Whole electrons as constraints: H₂Se⁺ as the Se–H1 bond stretches, (7e, 6o)

The model geometry is C2v, with these bond lengths in Å: each Se–H 1.49. Angle: H1–Se–H2 92°. From there Se–H1 is set to r = 1.49, 3, 3.7 and 4.8 Å, the pieces moving rigidly. At each point H is the Coulomb Hamiltonian of 7 electrons in the 6 active orbitals of a ²A″ CASSCF/cc-pVDZ solution, with 14 inner orbitals (10 a′, 4 a″) kept full. This finite model is defined by its integrals in double precision, and its lower bounds say nothing about the continuum.

The active orbitals are rotated to diagonalize their Löwdin population on one side of the bond, A (Se and H2), assigned to A if that exceeds ½, and made natural within each side. At 4.8 Å, A has orbitals 1, 2, 3, 4 and 5 of these (Cs labels):
1 (a′): Se 4s
2 (a′): σ(Se–H2); Se 4p 58%, H2 1s 38%
3 (a′): Se 4p
4 (a″): Se 4pπ
5 (a′): σ*(Se–H2); H2 1s 51%, Se 4p 36%
6 (a′): H1 1s

E(r) is H's lowest doublet eigenvalue, in millihartree (mEh) from −2400.686 hartree, and the stretching energy is E(4.8 Å) − E(1.49 Å). Do the density-matrix lower bounds share out fractions of an electron, and what does it buy to forbid that?

Energy bounds are rounded outwards (lower ones down, upper ones up). The gaps and percentages that follow come from the printed numbers.

⟨H⟩ is linear in the one- and two-electron density matrices (the moments), so its minimum under conditions that every state obeys is a lower bound, here certified in interval arithmetic. The minimizing moments are called the optimum. With annihilators a, occupations n = a†a and their total N, ⟨B†B⟩ ≥ 0 for any linear combination B of monomials aa (D), a†a† (Q) or a†a (G). For aaa (T1) or a†aa (T2), the three-electron terms cancel in ⟨B†B + BB†⟩ ≥ 0. With S_z = S = 1/2, the sum rules are ⟨X(N↑ − 4)⟩ = ⟨X(N↓ − 3)⟩ = ⟨XS₊⟩ = 0 for X = 1 or a†a.

A count K, meaning a sum of occupations with integer coefficients, has integer eigenvalues, so ⟨(K − j)(K − j − 1)⟩ ≥ 0 for every whole j. This cut is linear in the moments. It says that if ⟨K⟩ has the fractional part f, then K's variance is at least f(1 − f), where G only asks for 0.

Full CI gives a numerically exact trial state Ψ, and a stretching energy of 108.33 mEh. Each lower bound below is followed by its gap to the trial energy, as a share of that. N_A counts the active electrons on A, and is listed by its mean and variance (rounded and uncertified).
r | E ≤ | N_A in Ψ | E ≥ by DQG | its N_A | E ≥ by DQG+T1+T2 | its N_A
1.49 Å | 0.202 | 6.042, 0.388 | −2.31 (2.3%) | 6.041, 0.384 | 0.194 (0.0074%) | 6.042, 0.388
3 Å | 102.102 | 6.038, 0.049 | 99.11 (2.8%) | 6.037, 0.050 | 102.077 (0.023%) | 6.038, 0.049
3.7 Å | 107.629 | 6.005, 0.007 | 105.00 (2.4%) | 6.006, 0.007 | 107.619 (0.0092%) | 6.005, 0.007
4.8 Å | 108.532 | 6.000, 0.000 | 106.04 (2.3%) | 6.000, 0.000 | 108.527 (0.0046%) | 6.000, 0.000
At 4.8 Å neither optimum clearly breaks the cut for N_A, but other counts can still be too sharp.

At 4.8 Å, Ψ has the leading weights |221101⟩ 0.978, |201121⟩ 0.015, |121111⟩ 0.0034, |211111⟩ 0.0027 (digits are occupations), and the mean occupations 2.00, 1.97, 1.00, 1.00, 0.04, 1.00. The DQG optimum has 1.99, 1.96, 1.00, 1.00, 0.04, 1.00. A search over coefficients 0 and ±1 now adds, at first one at a time, cuts that are violated by over 0.001 (n with no arrow counts both spins). Each line describes the optimum under the cuts above it, only the first few are shown, and a sum marked ≈ was taken before rounding. From DQG, each line's cut is the best of up to six tried.

From DQG, where E ≥ 106.04:
K = n₁ + n₂ + n₅ has the mean 3.9924 and the variance 0.0030, below 0.9924×0.0076 = 0.0075 (in Ψ, 4.0000 and 0.0000). Imposing ⟨(K − 3)(K − 4)⟩ ≥ 0 gives E ≥ 106.26, with 8.8% of the gap closed.
K = n₂↓ + n₅↓ − n₆↑ has the mean 0.6730 and the variance 0.2159, below 0.6730×0.3270 = 0.2201 (in Ψ, 0.6676 and 0.2248). Imposing ⟨K(K − 1)⟩ ≥ 0 gives E ≥ 106.30, with 10% of the gap closed so far.
K = n₃ + n₄ has the mean 2.0082 and the variance 0.0068, below 0.0082×0.9918 = 0.0081 (in Ψ, 2.0002 and 0.0002). Imposing ⟨(K − 2)(K − 3)⟩ ≥ 0 gives E ≥ 106.32, with 11% of the gap closed so far.

At 3 Å, the orbitals are 1 [Se 4s, a′], 2 [σ(Se–H2), a′], 3 [Se 4p, a′], 4 [Se 4pπ, a″], 5 [σ*(Se–H2), a′] and 6 [H1 1s, a′], with the first 5 on A. Ψ has the leading weights |221101⟩ 0.929, |222100⟩ 0.043, |201121⟩ 0.014, |220102⟩ 0.0058, and the mean occupations 1.99, 1.97, 1.04, 1.00, 0.04, 0.96. The DQG optimum has 1.99, 1.96, 1.04, 1.01, 0.04, 0.96.

From DQG, where E ≥ 99.11:
K = n₁ + n₂ + n₅ has the mean 3.9914 and the variance 0.0050, below 0.9914×0.0086 = 0.0085 (in Ψ, 3.9994 and 0.0010). Imposing ⟨(K − 3)(K − 4)⟩ ≥ 0 gives E ≥ 99.24, with 4.3% of the gap closed.
K = n₁↑ + n₃↑ + n₆ has the mean 2.7442 and the variance 0.1892, below 0.7442×0.2558 = 0.1904 (in Ψ, 2.7425 and 0.1917). Imposing ⟨(K − 2)(K − 3)⟩ ≥ 0 gives E ≥ 99.25, with 4.7% of the gap closed so far.

The lower bounds after up to 9 such cuts each, with the share of each gap that the cut for N_A alone closes, and that all of them close (– if the search found none violated by over 0.001 at the start, or there was no gap):
r | DQG and cuts | N_A alone | all cuts | DQG+T1+T2 and cuts | N_A alone | all cuts
1.49 Å | −2.31 (2.3%) | – | – | 0.194 (0.0074%) | – | –
3 Å | 99.26 (2.6%) | – | 5.0% | 102.077 (0.023%) | – | –
3.7 Å | 105.23 (2.2%) | – | 8.7% | 107.619 (0.0092%) | – | –
4.8 Å | 106.32 (2.0%) | – | 11% | 108.527 (0.0046%) | – | –

At 4.8 Å, DQG with cuts (13 s, the whole search included) is still looser than DQG+T1+T2 without (5.4 s). In this orbital space the stretching energy is at least 106.04 − 0.202 = 105.838 mEh by DQG, and at least 108.527 − 0.202 = 108.325 by DQG+T1+T2.